Two qubits with YY coupling, and one mode with anisotropic coupling

With Pauli matrices X, Y, Z and an untruncated oscillator a, in units of a's quantum,
H = 0.5Z₁ + Z₂ + 0.5Y₁Y₂ + a†a + [(0.4(X₁ + X₂) − 0.2i(Y₁ + Y₂))a† + h.c.].
Bound the ground energy E from below, by sums of squares and by constraints on the ground state's moments.

Bounds are rounded outwards (lower ones down, upper ones up). Gaps and percentages come from the printed numbers, unless stated otherwise.

H is real and commutes with Z₁Z₂(−1)^(a†a). A Ritz state with up to 8 quanta gives E ≤ −1.66569921, which is S ≈ 0.0846 below the uncoupled level at −1.5811. Dropping the square A†A with A = 0.4(X₁ + X₂) − 0.2i(Y₁ + Y₂) + a leaves −0.4 + 0.34Z₁ + 0.84Z₂ − 0.32X₁X₂ + 0.42Y₁Y₂, so E ≥ −1.7929, a gap of 1.5 S.

Any other squares A†A may be dropped too, if what remains acts on the qubits alone. Letting A combine a, a† and qubit operators of the same symmetry gives −1.6705, closing 96% of that gap. Further terms in A, the best pair first, with the runners-up in brackets:
Z₁Z₂a and Z₁Z₂a†: −1.66632, 99.5% closed (in their place, the pair with Y₁Y₂a would reach about −1.66647 and that with X₁X₂a −1.66694).

Pruned and rounded, such a certificate is H = R + Σ Qᵢⱼvᵢ†vⱼ, with Q positive semidefinite and given by its lower triangle:
v = (X₁, iY₁, X₂, iY₂, iZ₁Y₂, a, a†),
Q = [0.23; −0.198, 0.201; 0.147, −0.203, 0.379; −0.123, 0.161, −0.294, 0.231; 0.072, −0.093, 0.12, −0.091, 0.06; 0.352, −0.271, 0.306, −0.269, 0.051, 0.953; 0.048, −0.071, 0.094, −0.069, 0.051, 0, 0.047].
Expanding reproduces H's terms with oscillators, here up to adjoints:
X₁a: 0.352 + 0.048 = 0.4
iY₁a: 0.271 − 0.071 = 0.2
X₂a: 0.306 + 0.094 = 0.4
iY₂a: 0.269 − 0.069 = 0.2
a†a: 0.953 + 0.047 = 1
iZ₁Y₂a: −0.051 + 0.051 = 0
What remains is R = −1.148 + 0.286Z₁ + 0.412Z₂ − 0.294X₁X₂ + 0.034Y₁Y₂ + 0.24Z₁Z₂, whose lowest eigenvalue gives E ≥ −1.68. This short version closes 89% of the first gap.

Allowing every A that is linear in the oscillator is the same as minimizing ⟨H⟩ over moments of degree 2 with all ⟨A†A⟩ ≥ 0, and gives −1.66615. An eigenstate also has ⟨[H, O]⟩ = 0, which that optimum violates. Of the most violated cases, these four gain most, with shares from unrounded bounds:
[H, X₁Z₂a] = −0.4Z₂ + 0.2(X₁X₂ − Z₁Z₂) − 0.4iX₁Y₂ − X₁Z₂a + iY₁Z₂a − 0.4(X₁X₂a² − X₁X₂a†a − Z₁Z₂a² + Z₁Z₂a†a) − 0.8i(X₁Y₂a² + X₁Y₂a†a) has the mean −0.0083. Imposed alone, it closes 11% of what is left.
[H, Z₁X₂a] = −0.4Z₁ + 0.2(X₁X₂ − Z₁Z₂) − 0.4iY₁X₂ − Z₁X₂a + 2iZ₁Y₂a − 0.4(X₁X₂a² − X₁X₂a†a − Z₁Z₂a² + Z₁Z₂a†a) − 0.8i(Y₁X₂a² + Y₁X₂a†a) has the mean −0.0088. Imposed alone, it closes 8.6% of what is left.
[H, iY₁a] = −0.2 − 0.4Z₁ − 0.4iY₁X₂ − 0.2Y₁Y₂ + X₁a − iY₁a − 0.8(Z₁a² + Z₁a†a) has the mean 0.0083. Imposed alone, it closes 4.5% of what is left.
[H, iY₂a] = −0.2 − 0.4Z₂ − 0.4iX₁Y₂ − 0.2Y₁Y₂ + 2X₂a − iY₂a − 0.8(Z₂a² + Z₂a†a) has the mean 0.0088. Imposed alone, it closes 4.0% of what is left.
A ground state has ⟨O†[H, O]⟩ ≥ 0 as well, since O cannot lower its energy. One case limits the fourth moment:
O = a²: ⟨0.8(X₁a†²a + X₂a†²a) − 0.4i(Y₁a†²a + Y₂a†²a) + 2a†²a²⟩ ≤ 0.

In the table O runs over the products whose commutator fits the degree, and ⟨Oᵢ†[H, Oⱼ]⟩ is a positive matrix.
constraints | moments | lower bound | gap/S | time
degree 2: squares | 27 | −1.66615 | 0.0053 | 10 ms
and [H, O] | 27 | −1.665719 | 2.3e-4 | 20 ms
and O†[H, O] | 27 | −1.66569945 | 2.8e-6 | 40 ms
degree 4: squares alone | 65 | −1.66615 | 0.0053 | 50 ms
and O†[H, O] for O = a² | 65 | −1.66570012 | 1.1e-5 | 40 ms
and [H, O] | 65 | −1.66569924 | 3.5e-7 | 40 ms
and O†[H, O] | 65 | −1.66569924* | 3.5e-7 | 0.1 s
*Proved, but the solver was too inaccurate to tell whether these constraints give more.
Squares of degree 4 alone gain nothing, as their quartic terms cannot cancel. The solver's residuals are bounded with the ground state's ‖aᵏψ‖ ≤ 1.2ᵏ, which follows from taking those powers for O. Maximizing ⟨H⟩ under the last row's constraints gives E ≤ −1.6656991 with no trial state.

With ⟨H⟩ held below the Ritz bound, the sixth row encloses these moments of the equal mixture of ground states:
moment | first row's optimum (uncertified) | proved
⟨Z₁⟩ | −0.854 | [−0.8555, −0.8554]
⟨Z₂⟩ | −0.890 | [−0.8918, −0.8917]
⟨Y₁Y₂⟩ | −0.357 | [−0.3560, −0.3559]
⟨X₁a⟩ | −0.229 | [−0.2261, −0.2260]
⟨iY₁a⟩ | 0.119 | [0.1196, 0.1197]
⟨X₂a⟩ | −0.171 | [−0.1692, −0.1690]
⟨iY₂a⟩ | 0.057 | [0.0587, 0.0588]
⟨a²⟩ | 0.195 | [0.1937, 0.1938]
⟨a†a⟩ | 0.079 | [0.0764, 0.0765]